Random isotopes in a harmonic bcc lattice: the zero-point energy

Atoms of mass 1 (A) and 3 (B) on an infinite bcc lattice with A atoms at the corners of cubes and B atoms at their centres move in three dimensions. A spring along the unit vector d costs ½K(d·(x_i − x_j))², with K = 1 to first neighbours (4 springs per atom). Independently, with probability 3/4, each B atom has its mass multiplied by 2.
Bound the quantum ground-state energy per atom, e, with ħ = 1.

Bounds and ranges, including those in percent, are rounded outwards (lower ends down, upper ends up). Gaps and other percentages come from the printed bounds.

Let ξ = 1 or 1/2 be the factor on a B atom's inverse mass, so that ξ_k = ⟨ξᵏ⟩ = 5/8, 7/16, 11/32, 19/64. With D the force-constant matrix in mass-weighted coordinates, e = ½ tr √D per atom. This is 1.813421 to 1.815652 if every ξ = 1, and 1.631682 to 1.633415 if every ξ = 1/2. It is jointly concave in the ξ's and, as a trace norm, jointly convex in their square roots. By Jensen's inequality, the uniform crystal with ξ = 5/8 gives e ≤ 1.68477, and that with ξ = 0.6089 ≤ ⟨√ξ⟩² gives e ≥ 1.67656. With Φ the force constants, D has the spectrum of D′ = √Φ M⁻¹ √Φ, which is linear in the ξ's. Raising one ξ lowers D′^(−1/2), and with it the slope of e in any other, so e is also concave in the probability. Two pure domains thus give e ≥ 1/4 × 1.813421 + 3/4 × 1.631682 ≥ 1.67711.

At most μ₀ = 3 modes per atom can have ω > 0. The moments μ_k = tr Dᵏ per atom are sums over closed walks on the atoms. Staying has the matrix weight Σ K ddᵀ/m, and stepping along a spring −K ddᵀ/m. Using one B atom j times brings a factor ξ_j:
μ₁ = 4 + (4/3)ξ₁ = 29/6
μ₂ = 32/3 + (8/3)ξ₁ + (32/27)ξ₂ = 347/27
μ₃ = 256/9 + (32/3)ξ₁ + (32/9)ξ₂ + (256/243)ξ₃ = 8998/243
μ₄ = 2048/27 + (1024/27)ξ₁ + (1216/81)ξ₂ + (392/243)ξ₁² + (1024/243)ξ₃ + (2048/2187)ξ₄ = 1897969/17496

Now 2e sums ω over the modes, and μ_k sums ω²ᵏ. By Hölder's inequality, e ≤ ½√(μ₀μ₁) ≤ 1.9040 and e ≥ ½√(μ₁³/μ₂) ≥ 1.4820. Polynomials that are nonnegative for ω ≥ 0 and have no odd power beyond ω, summed over the modes, do better:
(ω − 1)²(ω − 1.5)²(ω² + 5ω + 7.75) = ω⁶ − 8ω⁴ + 36.4375ω² − 46.875ω + 17.4375 ≥ 0, so 93.75e ≤ 17.4375μ₀ + 36.4375μ₁ − 8μ₂ + μ₃, or e ≤ 1.7349.
ω(ω − 1)²(ω − 2)²(11ω³ + 66ω² + 139ω + 108) = 11ω⁸ − 114ω⁶ + 411ω⁴ − 740ω² + 432ω ≥ 0, so 864e ≥ 740μ₁ − 411μ₂ + 114μ₃ − 11μ₄, or e ≥ 1.5307.

Such polynomials with n double roots need the moments up to μ_2n, and the best roots are Gauss nodes. The moments are exact, from an expansion in the fluctuations of ξ with the listed number of terms.
n | μ_2n/μ_(2n−1) | terms | e ≥ | e ≤ | gap/upper bound | seconds from n − 1 to n
2 | 2.93 | 1768 | 1.623 | 1.699 | 4.5% | 0.009
3 | 2.97 | 10648 | 1.654 | 1.691 | 2.2% | 0.03
4 | 3.00 | 58544 | 1.6667 | 1.6826 | 0.94% | 0.2
5 | 3.03 | 303952 | 1.6713 | 1.6816 | 0.61% | 0.9
6 | 3.06 | 1545216 | 1.67431 | 1.68004 | 0.34% | 5
The moments haven't caught up with the lower bound from uniform crystals, and 1.67711 ≤ e ≤ 1.68004.

The random mixture lies at most 0.18% above two pure domains. At other probabilities, with n = 5 or the domains for the lower bound:
probability | μ₁ | μ₂ | e ≥ | e ≤ | excess over domains
0.1 | 79/15 | 386/27 | 1.7952 (domains) | 1.7996 | at most 0.25%
0.25 | 31/6 | 377/27 | 1.7679 (domains) | 1.7725 | at most 0.26%
0.5 | 5 | 362/27 | 1.7225 (domains) | 1.7272 | at most 0.27%
0.9 | 71/15 | 338/27 | 1.6498 (domains) | 1.6540 | at most 0.26%